Borromean windows of AABC and its parts, in two-Yukawa wells

Particles move in the three-dimensional continuum at zero total momentum, with H = Σkᵢpᵢ² + gΣxᵢⱼ v(rᵢⱼ), p = −i∇ and v(r) = exp(−2r)/r − exp(−r)/r. Here k = ħ²/2m is 1 for A, 1 for B and 1/10 for C, and x is 0 for AA, 1 for AB, 0.55 for AC and 0.55 for BC. Like particles are bosons. For AAB, AAC, ABC and AABC, numbered as written, bound the critical g above which H has negative spectrum. Which can be bound while none of their parts is?

Bounds are rounded outwards (lower ones down, upper ones up), which can only narrow a proved window. The table's ratios come from the printed bounds, and are also rounded outwards.

Counting nodes at zero energy shows that p² + gv first binds at g₀ ∈ [2.9232, 2.9233]. So a pair binds at g₀(kᵢ + kⱼ)/x, which is in [5.846, 5.847] for AB, [5.846, 5.847] for AC and [5.846, 5.847] for BC.
If the kinetic energy T is at least Σaᵢⱼpᵢⱼ², with each pᵢⱼ conjugate to rᵢⱼ, then H ≥ 0 for g ≤ g₀ min(a/x). The naive shares (kᵢ + kⱼ)/(number of bodies − 1) drop each pair's overall motion, and Hall and Post's (kᵢ + kⱼ)(mᵢ + mⱼ)/Σm do not. Better still, take a simplex with squared edges Dᵢⱼ, put (Dⱼₗ − Dᵢₗ)/2Dᵢⱼ of each spectator's pₗ into pᵢⱼ, match T whenever pᵢ = −pⱼ and the rest vanish, and tune D until a is nearly proportional to x. Shares and their equations are exact rationals, used unrounded, and decimals of a/x are rounded down. In the other direction, a trial state has negative energy above g = ⟨T⟩/⟨−Σxv⟩.

AAB. For AB, the naive a/x = 1 gives 2.923, and Hall and Post's 4/3 gives 3.897. Edges D₁₂ = 38 and D₁₃ = 26 give p₁₂ = (p₁ − p₂)/2 and p₁₃ = (p₁ − p₃)/2 − (3/13)p₂. Matching needs
a₁₂ + (361/338) a₁₃ = 2
(1/4) a₁₂ + (725/676) a₁₃ = 2
so T = (4/363) p₁₂² + (676/363) (p₁₃² + p₂₃²). Now a/x ≥ 1.862, and nothing binds up to 5.442. A Gaussian with ⟨r²⟩ ≈ (12.1, 8.26) has ⟨T⟩ ≤ 1.018 and ⟨Σxv⟩ ≤ −0.1223, so its energy is negative from g = 8.324.

AAC. For AC, the naive a/x = 1 gives 2.923, and Hall and Post's 11/6 gives 5.359. Edges D₁₂ = 61 and D₁₃ = 32 give p₁₂ = (p₁ − p₂)/2 and p₁₃ = (p₁ − p₃)/2 − (29/64)p₂. Matching needs
a₁₂ + 1.8169 a₁₃ ≈ 2
(1/4) a₁₂ + 1.0022 a₁₃ ≈ 1.1
so T ≈ 0.01060 p₁₂² + 1.095 (p₁₃² + p₂₃²). Now a/x ≥ 1.990, and nothing binds up to 5.817. A Gaussian with ⟨r²⟩ ≈ (15.8, 8.26) has ⟨T⟩ ≤ 0.5983 and ⟨Σxv⟩ ≤ −0.06730, so its energy is negative from g = 8.891.

ABC. For AB, AC and BC, the naive a/x = (1, 1, 1) gives 2.923, and Hall and Post's (1/3, 11/6, 11/6) gives only 0.974. Edges D₁₂ = 38, D₁₃ = 27 and D₂₃ = 27 give p₁₂ = (p₁ − p₂)/2, p₁₃ = (p₁ − p₃)/2 − (11/54)p₂ and p₂₃ = (p₂ − p₃)/2 − (11/54)p₁. Matching needs
a₁₂ + 0.4952 a₁₃ + 0.4952 a₂₃ ≈ 2
(1/4) a₁₂ + a₁₃ + 0.0878 a₂₃ ≈ 1.1
(1/4) a₁₂ + 0.0878 a₁₃ + a₂₃ ≈ 1.1
so T ≈ 1.293 p₁₂² + 0.7141 p₁₃² + 0.7141 p₂₃². Now a/x ≥ (1.292, 1.298, 1.298), and nothing binds up to 3.776. A Gaussian with ⟨r²⟩ ≈ (9.99, 7.30, 7.30) has ⟨T⟩ ≤ 0.7320 and ⟨Σxv⟩ ≤ −0.1264, so its energy is negative from g = 5.792.

AABC. For AB, AC and BC, the naive a/x = (2/3, 2/3, 2/3) gives 1.948, and Hall and Post's (4/13, 22/13, 22/13) gives only 0.899. Edges D₁₂ = 102, D₁₃ = 77, D₁₄ = 58 and D₃₄ = 45 give p₁₂ = (p₁ − p₂)/2, p₁₃ = (p₁ − p₃)/2 − (25/154)p₂ − (13/154)p₄, p₁₄ = (p₁ − p₄)/2 − (11/29)p₂ − (8/29)p₃ and p₃₄ = (p₃ − p₄)/2 − (19/90)(p₁ + p₂). Matching needs
a₁₂ + 0.8774 a₁₃ + 1.5464 a₁₄ ≈ 2
(1/4) a₁₂ + 1.1140 a₁₃ + 0.6127 a₁₄ + 0.5057 a₃₄ ≈ 2
(1/4) a₁₂ + 0.3476 a₁₃ + 1.0146 a₁₄ + 0.0835 a₃₄ ≈ 1.1
0.3454 a₁₃ + 0.1005 a₁₄ + a₃₄ ≈ 1.1
so T ≈ 0.004100 p₁₂² + 1.156 (p₁₃² + p₂₃²) + 0.6346 (p₁₄² + p₂₄²) + 0.6368 p₃₄². Now a/x ≥ (1.156, 1.153, 1.157), and nothing binds up to 3.370. A Gaussian with ⟨r²⟩ ≈ (13.3, 10.0, 7.63, 6.13) has ⟨T⟩ ≤ 1.128 and ⟨Σxv⟩ ≤ −0.2178, so its energy is negative from g = 5.180.

Sums of correlated Gaussians (their number and time in brackets) give upper bounds. A cluster also has negative spectrum once any part of it does, which gives the better upper bound 5.847 for AAC (from AC). The last column is the critical g relative to the g at which one of the cluster's pairs first binds, so it is at most 1.
cluster | critical g ≥ | ≤, small basis | ≤, large basis | ratio
AAB | 5.442 | 5.889 (8, 0.2 s) | 5.808 (32, 1.3 s) | [0.930, 0.994]
AAC | 5.817 | 5.874 (8, 0.1 s) | 5.852 (32, 1.4 s) | [0.994, 1.000]
ABC | 3.776 | 4.654 (8, 0.1 s) | 4.570 (32, 0.9 s) | [0.645, 0.782]
AABC | 3.370 | 4.254 (10, 0.4 s) | 4.209 (48, 6.6 s) | [0.576, 0.720]
AAB is bound with no bound part for 5.808 < g ≤ 5.846. For AAC no window below the pair's 5.846 is proved. ABC is bound with no bound part for 4.570 < g ≤ 5.846. AABC has negative spectrum before any pair does, but ABC is only excluded up to 3.776, so which of them binds first is undecided.